Free energy of the Blume–Capel model on a two-dimensional net with coordination 6

The infinite net has sites A, B and C in each cell (x,y). The bonds are A–A(0,1), A–B, A–B(1,0), A–C, A–C(0,−1), B–B(0,1), B–C, B–C(−1,0), C–C(0,1) and their translates, where a bare letter means cell 0. Each site has a spin σ = +1, 0 or −1. The Boltzmann weight has a factor (6/5)^(σᵢσⱼ) for each bond and 10^(σᵢ²) for each site. Z sums these weights on a box of N sites with free boundaries. Bound p = lim (ln Z)/N, which is −βf per site.

Bounds are rounded outwards (lower ones down, upper ones up). Gaps and percentages come from the printed numbers.

Give the states +, 0, − independent probabilities (15/23, 1/23, 7/23) on every site. By Gibbs–Bogoliubov, p is at least any state's entropy plus its mean log weight, here 0.7771 + 0.3629 ln(6/5) + (22/23) ln 10, so p ≥ 3.0457.

Order the sites by y, then x, then letter, and write the weight as a product of one factor W per site, which depends on that site and on a few earlier ones, its shield. Summing over the last site turns its W into a number R(shield), and so on backwards, so each site multiplies Z by between min R and max R. Moving a positive factor from some sites in one W to their translates in another leaves p unchanged, and can make R more even. Each site is numbered 0, and its shield 1, 2, … is the first k of its list, but always includes those before the semicolon, with which it interacts.
A: C(0,−1), A(0,−1); C(−1,0), A(−1,0), B(1,−1), B(0,−1), C(1,−1)
B: A, C(−1,0), A(−1,0), B(0,−1); C(0,−1), B(1,−1), C(1,−1)
C: B, A, C(0,−1); B(1,−1), C(1,−1), A(1,−1), C(−1,0)
Shield states are listed up to reversing all spins.

With nothing moved, only the sites that interact with site 0 matter.
A: W = (6/5)^(σ₀σ₁ + σ₀σ₂) · 10^(σ₀²), so R(++) = 72/5 + 1 + 125/18 = 2011/90, R(+0) = R(0+) = 12 + 1 + 25/3 = 64/3, R(+−) = R(00) = 2×10 + 1 = 21.
B: W = (6/5)^(σ₀σ₁ + σ₀σ₂ + σ₀σ₃ + σ₀σ₄) · 10^(σ₀²). The 41 sums run from R(++−−) = 2×10.00 + 1 = 21.00 to R(++++) = 20.74 + 1 + 4.82 = 26.56.
C: W = (6/5)^(σ₀σ₁ + σ₀σ₂ + σ₀σ₃) · 10^(σ₀²), so R(+++) = 17.28 + 1 + 5.79 = 24.07, R(++0) = R(+0+) = R(0++) = 14.40 + 1 + 6.94 = 22.34, R(+0−) = R(+−0) = R(0+−) = R(000) = 2×10.00 + 1 = 21.00, and otherwise R = 21.33.
Hence, rounding outwards, 21 × 21.00 × 21.00 ≤ e^(3p) ≤ 2011/90 × 26.56 × 24.07, and 3.044 ≤ p ≤ 3.189.

At k = 2, move factors from 2 of A to 0 of A; 1 of A to 0 of C; 1,2 of A to 0,2 of C; 2,3 of C to 0,1 of A and 1,2 of C to 0,1 of B.
A: W = (6/5)^(σ₀σ₁ + σ₀σ₂) · 10^(σ₀²) · (52/51)^(σ₀² − σ₂²) · (33/34)^(σ₁²) · (22/23)^(σ₁σ₂) · (19/18)^(σ₀σ₁), so R(++) = 14.11 + 0.91 + 6.11 = 21.13, R(+0) = 12.54 + 0.97 + 7.81 = 21.32, R(+−) = 10.71 + 1.00 + 9.61 = 21.32, R(0+) = 12.00 + 0.98 + 8.33 = 21.31, R(00) = 2×10.196 + 1 ≈ 21.39.
B: W = (6/5)^(σ₀σ₁ + σ₀σ₂ + σ₀σ₃ + σ₀σ₄) · 10^(σ₀²) · (34/33)^(σ₀σ₁). The 41 sums run from R(0+0−) = 2×10.00 + 1 = 21.00 to R(++++) = 21.364 + 1 + 4.681 ≈ 27.05.
C: W = (6/5)^(σ₀σ₁ + σ₀σ₂ + σ₀σ₃) · 10^(σ₀²) · (34/33)^(σ₀² − σ₁σ₂) · (23/22)^(σ₀σ₂) · (18/19)^(σ₂σ₃), so R(+++) = 23.28, R(++0) = 22.67, R(++−) = 22.68, R(+0+) = 22.99, R(+00) = R(00+) = 21.95, R(+0−) = R(000) = 2×10.303 + 1 ≈ 21.61, R(+−+) = 12.86 + 1.09 + 9.76 = 23.71, R(+−0) = 22.28, R(+−−) = 21.61, R(0++) = 22.13, R(0+0) = 22.14, R(0+−) = 22.83.
Hence, rounding outwards, 21.12 × 21.00 × 21.60 ≤ e^(3p) ≤ 21.40 × 27.05 × 23.72, and 3.055 ≤ p ≤ 3.176.

Next, arbitrary moved factors are optimized for each side separately, the lower one by a local search. The upper bound is then the Markov entropy decomposition, which replaces the entropy per site by that of a site given its shield. Gaps are relative to Δ = p − 2.6337, the gain over uniformly random states, which is 0.467 at the midpoint of the best bounds.
k | shield states | p ≥ | p ≤ | gap/Δ | time
2 | 60 | 3.068 | 3.145 | 16% | 0.2 s
3 | 69 | 3.069 | 3.144 | 16% | 0.2 s
4 | 123 | 3.074 | 3.129 | 12% | 0.3 s
5 | 366 | 3.084 | 3.120 | 7.7% | 0.5 s
6 | 1,095 | 3.094 | 3.110 | 3.4% | 6 s
7 | 3,282 | 3.095 | 3.107 | 2.6% | 12 s

Adding B(0,−1) for A, B(1,−1) for B and A(1,−1) for C at k = 6 divides the gap by 2.3, while adding C(−1,0) for A at k = 3 removes 2.6% of it. The Bethe approximation, 3.0897, lies 1.1% of Δ below the best lower bound. At k = 5, the upper bound is 3.189 with nothing moved, 3.184 with one-site factors and 3.120 with pairs, as with all factors.

The local distribution that attains the k = 7 upper bound has, uncertified, ⟨σᵢσⱼ⟩ = 0.277 and ⟨σᵢ²⟩ = 0.959, against 0.121 and 0.957 in the product state. With the weight 10^(σᵢ²) changed to w^(σᵢ²), the bounds on p are these.
w | product state ≥ | k = 5 ≥ | k = 5 ≤
4 | 2.197 | 2.231 | 2.262
6 | 2.565 | 2.601 | 2.635
8 | 2.833 | 2.871 | 2.907
10 | 3.045 | 3.084 | 3.120
15 | 3.436 | 3.475 | 3.512
20 | 3.716 | 3.755 | 3.793